Moment hierarchy for the mixed-spin (1/2, 1) Heisenberg model on a bond-depleted simple cubic lattice, J = (0.3, 1, 0.3, 0.2)

Spins 1/2 (A sites) and 1 (B sites) sit on an infinite simple cubic lattice with 1/4 of its bonds removed. Its 3D cell has eight sites (A1 to A4, B1 to B4), and A4(1,0,0) is A4 shifted by (1,0,0) cells. Each cell's 18 bonds form four symmetry classes:
class 1, J₁ = 0.3: A1–A4(1,0,0), A2–A3 (making dimers)
class 2, J₂ = 1: B1–B3, B1–B3(1,0,0), B2–B4, B2–B4(0,−1,0) (making chains)
class 3, J₃ = 0.3: A1–A4, A1–A4(1,−1,0), A2–A3(1,0,0), A2–A3(0,−1,0) (making chains)
class 4, J₄ = 0.2: A1–B1, A1–B4(0,−1,−1), A2–B1, A2–B2, A3–B3, A3–B4, A4–B2(−1,0,−1), A4–B3 (making chains)
H = Σ J Sᵢ·Sⱼ counts each bond once, with ħ = 1. Bound the ground-state energy per site, e.

Bounds and proved ranges are rounded outwards (lower ends down, upper ends up). Gaps and percentages come from the printed numbers.

Let c₁, c₂, c₃, c₄ be the means of ⟨S·S⟩ over each class. Then e = 0.075 c₁ + 0.5 c₂ + 0.15 c₃ + 0.2 c₄. Squares give a first bound. Their four-spin terms cancel by S×S = iS, and an unbonded pair is given its extreme S·S.
Let S be A1's spin, and L₁ the spin of A4(1,0,0), L₃ the sum over A4, A4(1,−1,0) and L₄ the sum over B1, B4(0,−1,−1). For U = −2.87 S − 0.5 L₁ − 0.5 L₃ − 0.13 L₄ + iS×(L₁ + L₃ + 0.26 L₄) and V = 1.43 + S·(L₁ + L₃ + 0.26 L₄),
  0 ≤ U†·U + V² = 8.222575 + 9.47 S·L₁ + 9.47 S·L₃ + 2.847 S·L₄ + L₁² + 2L₁·L₃ + 0.52 L₁·L₄ + L₃² + 0.52 L₃·L₄ + 0.0676 L₄².
On average S·L₁ = c₁, S·L₃ = 2c₃, S·L₄ = 2c₄, L₁² = 0.75, L₁·L₃ ≤ 0.5, L₁·L₄ ≤ 1, L₃² ≤ 2, L₃·L₄ ≤ 2 and L₄² ≤ 6, so 9.47 c₁ + 18.94 c₃ + 5.694 c₄ ≥ −13.938175.
Let S be B1's spin, and L₂ the sum over B3, B3(1,0,0) and L₄ the sum over A1, A2. For U = −3.21 S − L₂ − 0.27 L₄ + iS×(L₂ + 0.27 L₄) and V = 3.21 + S·(L₂ + 0.27 L₄),
  0 ≤ U†·U + V² = 30.9123 + 16.26 S·L₂ + 4.9815 S·L₄ + 3L₂² + 1.62 L₂·L₄ + 0.2187 L₄².
On average S·L₂ = 2c₂, S·L₄ = 2c₄, L₂² ≤ 6, L₂·L₄ ≤ 2 and L₄² ≤ 2, so 32.52 c₂ + 9.963 c₄ ≥ −52.5897.
Multiplying by 0.00792 and 0.01538 and adding gives e ≥ −0.91922 + R, with the remainder R = −0.000003 c₁ − 0.00016 c₂ − 0.000005 c₃ + 0.00168 c₄ (rounded away from zero). Since c₁ ≤ 1/4, c₂ ≤ 1, c₃ ≤ 1/4 and c₄ ≥ −1, R ≥ −0.00185. So e ≥ −0.9211.

Any state bounds e from above. These repeat a unit along the given cell vectors, perhaps with commuting or disjoint gates on top, so that interval arithmetic can evaluate them on the infinite lattice.
optimized unit | repeated by | e ≤
16 unentangled spins | (1,1,2) (1,0,0) (0,1,0) | −0.6562
16 spins with 36 commuting gates exp(−iθSᶻSᶻ), one a bond, in local axes | (1,1,2) (1,0,0) (0,1,0) | −0.8007
two 12-site clusters | (1,2,0) (1,−1,0) (0,1,1) | −0.7731
two 12-site clusters joined by two 4-site, two 3-site and two 2-site gates | (1,2,0) (1,−1,0) (0,1,1) | −0.8099

The matrix ⟨P†Q⟩ over any list of operators is positive semidefinite in every state. A ground state averaged over symmetries keeps its energy, so entries can be equated under translations and 8 point operations, and many vanish or coincide by spin symmetries and time reversal. Optimizing over the remaining entries, or moments, is a semidefinite program, whose dual certificate is verified in interval arithmetic. Lists are centred on A1 and B1, with 1 included, and reach is the sum of an operator's sites' distances from the centre, in bonds. For example, with A1, A4(1,0,0), A4 as sites 0 to 2, the matrix's real part, summed over components, includes
P \ Q | S₀ | S₁ | S₂ | iS₀×S₁ | iS₀×S₂
S₀ | 3/4 | c₁ | c₃ | −c₁ | −c₃
S₁ | c₁ | 3/4 | ⟨S₁·S₂⟩ | c₁ | 0
S₂ | c₃ | ⟨S₁·S₂⟩ | 3/4 | 0 | c₃
iS₀×S₁ | −c₁ | c₁ | 0 | 3/8 − (1/2)c₁ | (1/2)⟨S₁·S₂⟩
iS₀×S₂ | −c₃ | 0 | c₃ | (1/2)⟨S₁·S₂⟩ | 3/8 − (1/2)c₃

rung | operators added (how many at each centre) | moments | e ≥ | relative gap to −0.8099 | uncertified c₁, c₂, c₃, c₄ | seconds
1 | Sᵢ to reach 1 (6+5) | 12 | −1.4138 | 75% | −0.75, −2.00, −0.75, −1.22 | <0.1
2 | Sᵢ to reach 2 (20+15) | 61 | −1.4137 | 75% | −0.75, −2.00, −0.75, −1.22 | <0.1
3 | Sᵢ·Sⱼ on bonds to reach 3 (23+18) | 169 | −1.2410 | 53% | −0.37, −2.00, −0.37, −0.79 | <0.1
4 | Sᵢ×Sⱼ on bonds to reach 3 (23+18) | 369 | −0.8934 | 10% | −0.37, −1.43, −0.36, −0.47 | 0.1
5 | rank-2 SᵢSⱼ on bonds to reach 3 (23+18) | 369 | −0.8933 | 10% | −0.37, −1.43, −0.36, −0.47 | 0.1
6 | products of spins two steps apart to reach 2 (72+48) | 1136 | −0.8720 | 7.7% | −0.37, −1.41, −0.36, −0.42 | 0.5
7 | three-spin products to reach 2 (40+24) | 1150 | −0.8695 | 7.4% | −0.37, −1.41, −0.36, −0.42 | 0.7
8 | Sᵢ to reach 3 (51+39); Sᵢ·Sⱼ on bonds to reach 5 (69+50); three-spin products to reach 4 (128+96) | 4281 | −0.8627 | 6.5% | −0.36, −1.40, −0.35, −0.43 | 22
Rank 2 is the symmetric traceless part of the tensor product, and pairs two steps apart get all three products. Three-spin products live on connected triples, as Sᵢ(Sⱼ·Sₖ) and Sᵢ·(Sⱼ×Sₖ). The levels of a two-arm star require 2c₄ ≥ −1.5, but rungs 1, 2 and 3 have −2.44, −2.44 and −1.58. Rung 4 has −0.94.

Starting from rung 7's −0.8695, each group of operators is either dropped or extended by one shell, and the extensions' gains were used to choose rung 8:
operators | e ≥ if dropped | next reach (how many) | moments | e ≥ if extended
Sᵢ | −0.9042 | 3 (51+39) | 1573 | −0.8645
Sᵢ·Sⱼ on bonds | −0.8740 | 5 (69+50) | 1952 | −0.8693
Sᵢ×Sⱼ on bonds | −0.8888 | 5 (69+50) | 2753 | −0.8653
rank-2 SᵢSⱼ on bonds | −0.8695 | not run | – | –
products of spins two steps apart | −0.8827 | not run | – | –
three-spin products | −0.8720 | 3 (112+80) | 1484 | −0.8646
Dropping Sᵢ costs most, 0.0347 or 58% of that rung's gap. Adding Sᵢ·Sⱼ on bonds gained 0.1727 at first, but only 0.0045 of that is lost by dropping them now.

Rung 8 raises the −0.9211 worked out above to −0.8627, with a separate certificate that isn't printed. So −0.8627 ≤ e ≤ −0.8099, which is 0.1537 to 0.2065 below the unentangled state's −0.6562. Quantum Monte Carlo on 2048 sites at temperature 1/20 gives an uncertified −0.8390 ± 0.0002, 45% of the way from the lower bound to the upper. Minimizing and maximizing a mean under rung 7 and e ≤ −0.8099 bounds it too.
symmetry-averaged mean | rung 8, uncertified | best trial state | proved range
c₁ | −0.362 | −0.344 | −0.734 to 0.171
c₂ | −1.395 | −1.361 | −1.452 to −1.233
c₃ | −0.351 | −0.338 | not run
c₄ | −0.427 | −0.265 | −0.662 to 0.019
S·S on A1–B3 (2 steps) | 0.376 | not run | −0.061 to 0.497
S·S on A1–A1(1,0,0) (2 steps) | 0.213 | not run | ≥ −0.250
S·S on A1–A4(0,−1,0) (3 steps) | −0.213 | not run | ≥ −0.647
S·S on A1–B1(1,0,0) (3 steps) | −0.390 | not run | not run
S·S on A1–B3(0,−1,0) (4 steps) | 0.358 | not run | not run

At other values of J₄, rung 7 and a state with commuting gates, its repeating unit and angles chosen afresh for each row, give these bounds, beside the rung's uncertified means:
J₄ | e ≥ | e ≤ | relative gap | c₁ | c₂ | c₃ | c₄ | S·S on A1–B3
−0.4 | −0.9482 | −0.8804 | 7.7% | −0.36 | −1.40 | −0.35 | 0.42 | −0.47
−0.2 | −0.8675 | −0.7950 | 9.1% | −0.38 | −1.42 | −0.37 | 0.37 | −0.41
0 | −0.8137 | −0.7173 | 13% | −0.39 | −1.45 | −0.39 | 0.00 | 0.00
0.4 | −0.9676 | −0.9012 | 7.4% | −0.34 | −1.35 | −0.32 | −0.54 | 0.44
0.6 | −1.0831 | −1.0117 | 7.1% | −0.31 | −1.31 | −0.28 | −0.61 | 0.45
1 | −1.3393 | −1.2500 | 7.1% | −0.26 | −1.24 | −0.24 | −0.67 | 0.44